Borromean windows of AAABB and its parts, in barrier-ringed wells

Particles move in the three-dimensional continuum at zero total momentum, with H = Σkᵢpᵢ² + gΣxᵢⱼ v(rᵢⱼ), p = −i∇ and v(r) = −exp(−r²) + 0.3 exp(−(r/2)²). Here k = ħ²/2m is 1/4 for A and 1 for B, and x is 0 for AA, 1 for AB and 1.3 for BB. Like particles are bosons. For AAB, ABB, AAAB, AABB and AAABB, numbered as written, bound the critical g above which H has negative spectrum. Which can be bound while none of their parts is?

Bounds are rounded outwards (lower ones down, upper ones up), which can only narrow a proved window. The table's ratios come from the printed bounds, and are also rounded outwards.

Counting nodes at zero energy shows that p² + gv first binds at g₀ ∈ [8.9724, 8.9725]. So a pair binds at g₀(kᵢ + kⱼ)/x, which is in [11.215, 11.216] for AB and [13.803, 13.804] for BB.
If the kinetic energy T is at least Σaᵢⱼpᵢⱼ², with each pᵢⱼ conjugate to rᵢⱼ, then H ≥ 0 for g ≤ g₀ min(a/x). The naive shares (kᵢ + kⱼ)/(number of bodies − 1) drop each pair's overall motion, and Hall and Post's (kᵢ + kⱼ)(mᵢ + mⱼ)/Σm do not. Better still, take a simplex with squared edges Dᵢⱼ, put (Dⱼₗ − Dᵢₗ)/2Dᵢⱼ of each spectator's pₗ into pᵢⱼ, match T whenever pᵢ = −pⱼ and the rest vanish, and tune D until a is nearly proportional to x. Shares and their equations are exact rationals, used unrounded, and decimals of a/x are rounded down. In the other direction, a trial state has negative energy above g = ⟨T⟩/⟨−Σxv⟩.

AAB. For AB, the naive a/x = 5/8 gives 5.607, and Hall and Post's 25/36 gives 6.230. Edges D₁₂ = 300 and D₁₃ = 301 give p₁₂ = (p₁ − p₂)/2 and p₁₃ = (p₁ − p₃)/2 + (1/602)p₂. Matching needs
a₁₂ + 0.4967 a₁₃ ≈ 0.5
(1/4) a₁₂ + 1.2517 a₁₃ ≈ 1.25
so T ≈ 0.004415 p₁₂² + 0.9978 (p₁₃² + p₂₃²). Now a/x ≥ 0.9977, and nothing binds up to 8.951.

ABB. For AB and BB, the naive a/x = (5/8, 10/13) gives 5.607, and Hall and Post's (25/24, 20/39) gives only 4.601. Edges D₁₂ = 18 and D₂₃ = 25 give p₁₂ = (p₁ − p₂)/2 + (7/36)p₃ and p₂₃ = (p₂ − p₃)/2. Matching needs
1.0934 a₁₂ + (1/4) a₂₃ ≈ 1.25
0.9645 a₁₂ + a₂₃ ≈ 2
so T ≈ 0.8800 (p₁₂² + p₁₃²) + 1.151 p₂₃². Now a/x ≥ (0.8800, 0.8855), and nothing binds up to 7.895.

AAAB. For AB, the naive a/x = 5/12 gives 3.738, and Hall and Post's 0.4807 gives 4.313. Edges D₁₂ = 31 and D₁₄ = 29 give p₁₂ = (p₁ − p₂)/2 and p₁₄ = (p₁ − p₄)/2 − (1/29)(p₂ + p₃). Matching needs
(3/2) a₁₂ + 0.5713 a₁₄ ≈ 0.5
(1/2) a₁₂ + 1.4334 a₁₄ ≈ 1.25
so T ≈ 0.001355 (p₁₂² + p₁₃² + p₂₃²) + 0.8716 (p₁₄² + p₂₄² + p₃₄²). Now a/x ≥ 0.8715, and nothing binds up to 7.819.

AABB. For AB and BB, the naive a/x = (5/12, 20/39) gives 3.738, and Hall and Post's (5/8, 4/13) gives only 2.760. Edges D₁₂ = 33, D₁₃ = 39 and D₃₄ = 49 give p₁₂ = (p₁ − p₂)/2, p₁₃ = (p₁ − p₃)/2 + (1/13)p₂ + (5/39)p₄ and p₃₄ = (p₃ − p₄)/2. Matching needs
a₁₂ + 0.7160 a₁₃ ≈ 0.5
(1/4) a₁₂ + 1.4737 a₁₃ + (1/4) a₃₄ ≈ 1.25
1.5786 a₁₃ + a₃₄ ≈ 2
so T ≈ 0.002831 p₁₂² + 0.6944 (p₁₃² + p₁₄² + p₂₃² + p₂₄²) + 0.9039 p₃₄². Now a/x ≥ (0.6943, 0.6952), and nothing binds up to 6.229.

AAABB. For AB and BB, the naive a/x = (5/16, 5/13) gives 2.803, and Hall and Post's (0.4464, 0.2197) gives only 1.971. Edges D₁₂ = 81, D₁₄ = 89 and D₄₅ = 104 give p₁₂ = (p₁ − p₂)/2, p₁₄ = (p₁ − p₄)/2 + (4/89)(p₂ + p₃) + (15/178)p₅ and p₄₅ = (p₄ − p₅)/2. Matching needs
(3/2) a₁₂ + 0.8283 a₁₄ ≈ 0.5
(1/2) a₁₂ + 1.7699 a₁₄ + (1/4) a₄₅ ≈ 1.25
2.0482 a₁₄ + a₄₅ ≈ 2
so T ≈ 0.005208 (p₁₂² + p₁₃² + p₂₃²) + 0.5942 (p₁₄² + p₁₅² + p₂₄² + p₂₅² + p₃₄² + p₃₅²) + 0.7829 p₄₅². Now a/x ≥ (0.5942, 0.6022), and nothing binds up to 5.331.

Sums of correlated Gaussians (their number and time in brackets) give upper bounds. The last column is the critical g relative to the g at which one of the cluster's pairs first binds, so it is at most 1.
cluster | critical g ≥ | ≤, small basis | ≤, large basis | ratio
AAB | 8.951 | 9.329 (8, 0.3 s) | 9.328 (32, 1.9 s) | [0.798, 0.832]
ABB | 7.895 | 8.353 (8, 0.2 s) | 8.352 (32, 1.8 s) | [0.703, 0.745]
AAAB | 7.819 | 8.231 (6, 0.2 s) | 8.230 (28, 4.9 s) | [0.697, 0.734]
AABB | 6.229 | 6.636 (10, 0.3 s) | 6.635 (48, 11 s) | [0.555, 0.592]
AAABB | 5.331 | 5.730 (6, 1.2 s) | 5.729 (28, 21 s) | [0.475, 0.511]
AAB is bound with no bound part for 9.328 < g ≤ 11.215. ABB is bound with no bound part for 8.352 < g ≤ 11.215. AAAB is bound with no bound part for 8.230 < g ≤ 8.951. AABB is bound with no bound part for 6.635 < g ≤ 7.895. AAABB is bound with no bound part for 5.729 < g ≤ 6.229.